Delsarte–Yudin bounds for 20 particles on a circle with the harmonic contact repulsion max(0, 1 − r/1.4)²

N = 20 classical particles lie on the unit circle in ℝ², and r is the chord between two. The energy E sums max(0, 1 − r/1.4)² over all 190 pairs, and E₀ is its minimum. Particles may coincide.

Bounds are rounded outwards (lower ones down, upper ones up). Gaps and the slack on the trial come from the printed bounds.

Write max(0, 1 − r/1.4)² as f(t), with t = x·y = 1 − r²/2. For a pair at the angle θ put P_k(t) = cos kθ. By the addition theorem, each structure factor S_k = 1 + (1/10) Σ_pairs P_k(t) is a sum of squares. For h = Σ c_k P_k,
E = 200 c₀ − 10 h(1) + Σ_pairs (f − h) + 10 Σ_(k≥1) c_k S_k,
so E₀ ≥ 200 c₀ − 10 h(1) if h ≤ f and c₁, c₂, … ≥ 0. Numerically f = 0.153 + 0.274 P₁ + 0.197 P₂ + 0.116 P₃ + 0.0602 P₄ + 0.0342 P₅ + 0.0249 P₆ + 0.0196 P₇ + 0.0145 P₈ + … No coefficient with 1 ≤ k ≤ 20 is below −10⁻⁵.

Linear programs find h, and interval arithmetic proves h ≤ f. The dual optimum (uncertified) gives a particle w partners at each contact point t, and its first negative S_k shows the least degree worth trying next. Up to degree 1 nothing beats h = 0 noticeably.
degree | t (w) with w ≥ 0.01 | f(t) | lower bound | next S_k ≤ −0.002 (k ≤ 30) | seconds
2 | −1 (6.5), 0.444 (12.5) | 0, 0.061 | 7.6 | S₃ = −18 | 0.04
3 | −0.716 (9.8), 0.657 (9.2) | 0, 0.167 | 15.32 | S₄ = −18 | 0.07
4 | −1 (3.9), −0.327 (7.8), 0.765 (7.2) | 0, 0, 0.26 | 18.73 | S₅ = −18 | 0.07
5 | −0.876 (6.3), −0.294 (1.6), 0.043 (5.3), 0.831 (5.8) | 0, 0, 0.0001, 0.342 | 19.71 | S₆ = −15 | 0.08
7 | −0.925 (4.9), −0.395 (4.9), 0.355 (4.8), 0.889 (4.3) | 0, 0, 0.036, 0.44 | 20.572 | S₈ = −17 | 0.05
9 | −0.956 (3.8), −0.648 (3.3), −0.311 (1.8), 0.061 (3.3), 0.58 (3.7), 0.922 (3.2) | 0, 0, 0, 0.0004, 0.119, 0.515 | 21.036 | S₁₀ = −12 | 0.06
12 | −1 (1.5), …, 0.087 (1.7), 0.393 (2.5), 0.731 (2.7), 0.942 (2.4) | 0, …, 0.001, 0.045, 0.227, 0.573 | 21.2280 | S₁₃ = −10 | 0.07
30 | −1 (0.2), …, 0.617 (1.6), 0.756 (0.51), 0.828 (1.5), 0.952 (1.9) | 0, …, 0.141, 0.251, 0.338, 0.606 | 21.27366 | – | 0.2

The best of 300 descents has, numerically, the same distances around every particle. Its pairs lie at t = −1 (×10), −0.951 (×20), −0.809 (×20), −0.588 (×20), −0.309 (×20), 0 (×20), 0.309 (×20), 0.588 (×20), 0.809 (×20), 0.951 (×20), where f = 0, 0, 0, 0, 0, 0, 0.02570, 0.1235, 0.3120, 0.6030 (at the unrounded t). Its S_k start 0, 0, 0, 0, 0, 0, 0, 0. Its verified energy gives 21.27366 ≤ E₀ ≤ 21.28343. Random positions average 29.004, so the correlation energy (the amount that the upper bound saves) is 7.721. Relative to the correlation energy, the gap is 177% at degree 2, 77% at 3, 33% at 4, 20% at 5, 9.2% at 7, 3.2% at 9, 0.72% at 12 and 0.13% at 30.

A short certificate is exactly
h = 0.14432 + 0.2579 P₁ + 0.1829 P₂ + 0.1026 P₃ + 0.0471 P₄ + 0.0216 P₅ + 0.0132 P₆ + 0.0088 P₇ + 0.0043 P₈ + 0.0011 P₉,
with h ≤ f proved on 26 subintervals. It has h(1) = 0.78382 against f(1) = 1, so E₀ ≥ 21.025. Its slack on the trial is 0.258. From unrounded values, the S_k supply under 0.1% of that. The table shares out the rest, assigning the trial's pairs to the nearest local minimum of f − h.
t | P₁, P₂, P₃, P₄, P₅, P₆, P₇, P₈, P₉ | f | h | pairs | share of slack
−0.958 | −0.958, 0.836, −0.643, 0.396, −0.116, −0.173, 0.449, −0.686, 0.866 | 0 | −0.00008 | 50 | 2.3%
−0.658 | −0.658, −0.134, 0.834, −0.964, 0.434, 0.393, −0.951, 0.859, −0.179 | 0 | −4×10⁻⁶ | 20 | 0.2%
−0.296 | −0.296, −0.825, 0.784, 0.36, −0.998, 0.23, 0.861, −0.74, −0.423 | 0 | −4×10⁻⁶ | 20 | under 0.1%
0.058 | 0.058, −0.993, −0.173, 0.973, 0.286, −0.94, −0.395, 0.894, 0.499 | 0.00038 | 0.00036 | 40 | 23.8%
0.583 | 0.583, −0.32, −0.956, −0.795, 0.03, 0.829, 0.937, 0.264, −0.63 | 0.12089 | 0.12082 | 20 | 0.6%
0.922 | 0.922, 0.7, 0.369, −0.02, −0.405, −0.728, −0.936, −0.999, −0.906 | 0.51535 | 0.51523 | 40 | 73.1%

The same h gives E₀ ≥ 0.07216N² − 0.39191N for every N.
N | lower | upper
18 | 16.325 | 16.475
19 | 18.603 | 18.809
20 | 21.025 | 21.28343
21 | 23.592 | 23.901
22 | 26.303 | 26.687